Two-sided Dirac bounds for a muon bound to a Gaussian Cf nucleus

In the continuum in three dimensions (ħ = c = 1, unit mass), the radial Dirac equations are G′ + κG/r = (1 + E − V)F and F′ − κF/r = (1 − E + V)G, with V = −0.715 erf(0.39r)/r. This models a fixed nucleus with Z = 98, with rounded parameters and no other forces, and mc² is taken as 105.7 MeV. Bound the lowest level above −1 for κ = −1 (1s1/2), κ = −2 (2p3/2) and κ = 1 (2p1/2). Errors are relative to the binding energy 1 − E.

Bounds are rounded outwards (lower ones down, upper ones up). Errors come from the printed numbers.

Eliminating F shows that Q = ∫[(G′ + κG/r)²/(1 + E − V) + (1 − E + V)G²] dr vanishes on an eigenfunction. Its denominator is positive for E > −1, as V ≤ 0. Completing the square with any guess y(r) for −F/G gives Q ≥ ∫(1 + y²)(L − E)G² dr, where L = V + (1 − y² + y′ − 2κy/r)/(1 + y²). So E ≥ inf L. Since Q falls as E rises, any G with Q < 0 at a trial energy under 1 puts a level below it (Talman's minimax). Averages are taken in G². From a simple start, and with coefficients from convex optimization, each step adds the term that does best and can be rounded and proved in interval arithmetic, with near ties going to the shorter formula. A few of the others, picked by rank, are compared with it, using unrounded and uncertified optima. The tables give L at a few radii, the lower bound's error, and the time to round and prove it. Errors are measured from the middle of a validated node count's interval.

Take κ = −1 (1s1/2). As V ≥ −0.715/r, E ≥ √(1 − 0.715²) ≥ 0.699 (135%).
1. With y = 0.2, L = V + (0.96 + 0.4/r)/1.04 ≥ 0.836, tightest at r ≈ 2.9.
2. Adding r/(1 + r²) removes 83% of the error. That gain would be 99.6% as large with r e^(−0.1r) and 35% with e^(−r). With y = 0.268 − 0.35r/(1 + r²), y′ + 2y/r = 0.536/r − 0.35(3 + r²)/(1 + r²)² and L ≥ 0.8658, tightest at r ≈ 3.4 and ∞.
3. Adding r e^(−0.1r) removes 46% of the error. That gain would be 90% as large with r/(100 + r²) and 11% with e^(−0.2r). With y = 0.16 − 0.207r/(1 + r²) + 0.0266r e^(−0.1r), y′ + 2y/r = 0.32/r − 0.207(3 + r²)/(1 + r²)² + 0.00266(30 − r)e^(−0.1r) and L ≥ 0.8686, tightest at r ≈ 2.9 and 10.
4. Adding r/(25 + r²) removes 80% of the error. That gain would be 86% as large with r e^(−0.2r) and 28% with 1/(5 + r). With y = 0.006 − 0.0175r/(1 + r²) + 0.045r e^(−0.1r) + 0.603r/(25 + r²), y′ + 2y/r = 0.012/r − 0.0175(3 + r²)/(1 + r²)² + 0.0045(30 − r)e^(−0.1r) + 0.603(75 + r²)/(25 + r²)² and L ≥ 0.87126, tightest at r ≈ 0.62, 2.8 and 6.6.
A node count gives 0.8719440 < E < 0.8719441.
step | L(0.8) | L(2.1) | L(3.7) | L(6) | L(10) | error | time
1 | 1.099 | 0.850 | 0.842 | 0.868 | 0.890 | 28% | 20 ms
2 | 0.8710 | 0.8730 | 0.8662 | 0.8715 | 0.8727 | 4.8% | 0.2 s
3 | 0.8733 | 0.8705 | 0.8700 | 0.8722 | 0.8687 | 2.6% | 0.2 s
4 | 0.87193 | 0.87188 | 0.87163 | 0.87138 | 0.87675 | 0.53% | 0.3 s
G = r e^(−0.34r) has ⟨V⟩ ≈ −0.180312 and ⟨0.34²/(1.876 − V)⟩ ≈ 0.056279, whose sum is below −0.124, so E ≤ 0.876 (3.2%). G = r e^(−0.463√(r² + 9)) has ⟨V⟩ ≈ −0.18790417 and ⟨(0.463r/√(9 + r²))²/(1.871983 − V)⟩ ≈ 0.05988682, whose sum is below −0.128017, so E ≤ 0.871983 (0.030%). The Schrödinger equation gives about 0.872860, rest mass included, which these bounds exclude even without the node count.

Take κ = −2 (2p3/2). As V ≥ −0.715/r, E ≥ √(1 − (0.715/2)²) ≥ 0.9339 (10%).
1. With y = 0.18, L = V + (0.9676 + 0.72/r)/1.0324 ≥ 0.9343, tightest at r ≈ 5.6.
2. Adding e^(−0.5r) removes 84% of the error. That gain would be 81% as large with r e^(−r). With y = 0.1706 − 0.17e^(−0.5r), y′ + 4y/r = 0.6824/r + 0.085(r − 8)e^(−0.5r)/r and L ≥ 0.939, tightest at r ≈ 4.5 and 8.5.
3. Adding r e^(−r) removes 55% of the error. That gain would be 84% as large with 1/(0.2 + r). With y = 0.168 − 0.16e^(−0.5r) − 0.057r e^(−r), y′ + 4y/r = 0.672/r + 0.08(r − 8)e^(−0.5r)/r + 0.057(r − 5)e^(−r) and L ≥ 0.93949, tightest at r ≈ 7.6.
A node count gives 0.93988289 < E < 0.93988290.
step | L(2) | L(4.4) | L(7.1) | L(11) | L(20) | error | time
1 | 1.0250 | 0.9357 | 0.9348 | 0.9356 | 0.9364 | 9.3% | 20 ms
2 | 0.96047 | 0.93902 | 0.93909 | 0.93927 | 0.94085 | 1.5% | 0.2 s
3 | 0.94422 | 0.93954 | 0.93951 | 0.94004 | 0.94204 | 0.65% | 0.2 s
G = r² e^(−0.32r) has ⟨V⟩ ≈ −0.1097348 and ⟨0.32²/(1.94025 − V)⟩ ≈ 0.0499802, whose sum is below −0.05975, so E ≤ 0.94025 (0.61%). G = r² e^(−0.351√(r² + 6.25)) has ⟨V⟩ ≈ −0.111565007 and ⟨(0.351r/√(6.25 + r²))²/(1.9398899 − V)⟩ ≈ 0.051454827, whose sum is below −0.0601101, so E ≤ 0.9398899 (0.012%).

Take κ = 1 (2p1/2).
1. With y = −1.336/r + 0.16, y′ − 2y/r = 4.008/r² − 0.32/r and L ≥ 0.9303, tightest at r ≈ 0 and 5.1.
2. Adding e^(−0.5r) removes 85% of the error. That gain would be 92% as large with r/(0.04 + r²). With y = −1.3/r + 0.15 − 5e^(−0.5r)/22, y′ − 2y/r = 3.9/r² − 0.3/r + 5(4/r + 1)e^(−0.5r)/44 and L ≥ 0.9362, tightest at r ≈ 0.85 and 5.9.
3. Adding r e^(−0.2r) removes 81% of the error. That gain would be 88% as large with r/√(400 + r²). With y = −1.28/r + 0.17 − 0.272e^(−0.5r) − 0.01052r e^(−0.2r), y′ − 2y/r = 3.84/r² − 0.34/r + 0.136(4 + r)e^(−0.5r)/r + 0.002104(5 + r)e^(−0.2r) and L ≥ 0.93706, tightest at r ≈ 3.6 and 8.8.
A node count gives 0.9372565 < E < 0.9372566.
step | L(2) | L(4) | L(6.7) | L(10) | L(20) | error | time
1 | 0.9980 | 0.9329 | 0.9317 | 0.9352 | 0.9411 | 11% | 0.1 s
2 | 0.9398 | 0.9363 | 0.9363 | 0.9379 | 0.9447 | 1.7% | 0.1 s
3 | 0.93844 | 0.93713 | 0.93725 | 0.93710 | 0.93724 | 0.31% | 0.3 s
G = r² e^(−0.33r) has ⟨V⟩ ≈ −0.1127798 and ⟨(3/r − 0.33)²/(1.93766 − V)⟩ ≈ 0.0504334, whose sum is below −0.06234, so E ≤ 0.93766 (0.64%). G = r² e^(−0.367√(r² + 6.25)) has ⟨V⟩ ≈ −0.11557505 and ⟨(3/r − 0.367r/√(6.25 + r²))²/(1.937269 − V)⟩ ≈ 0.05284389, whose sum is below −0.062731, so E ≤ 0.937269 (0.020%).

Without the node counts, the best bounds above put E(−2) − E(−1) between 7.13 and 7.26 MeV, and E(1) − E(−2) between −0.300 and −0.234 MeV, which fixes the sign of this spin–orbit splitting.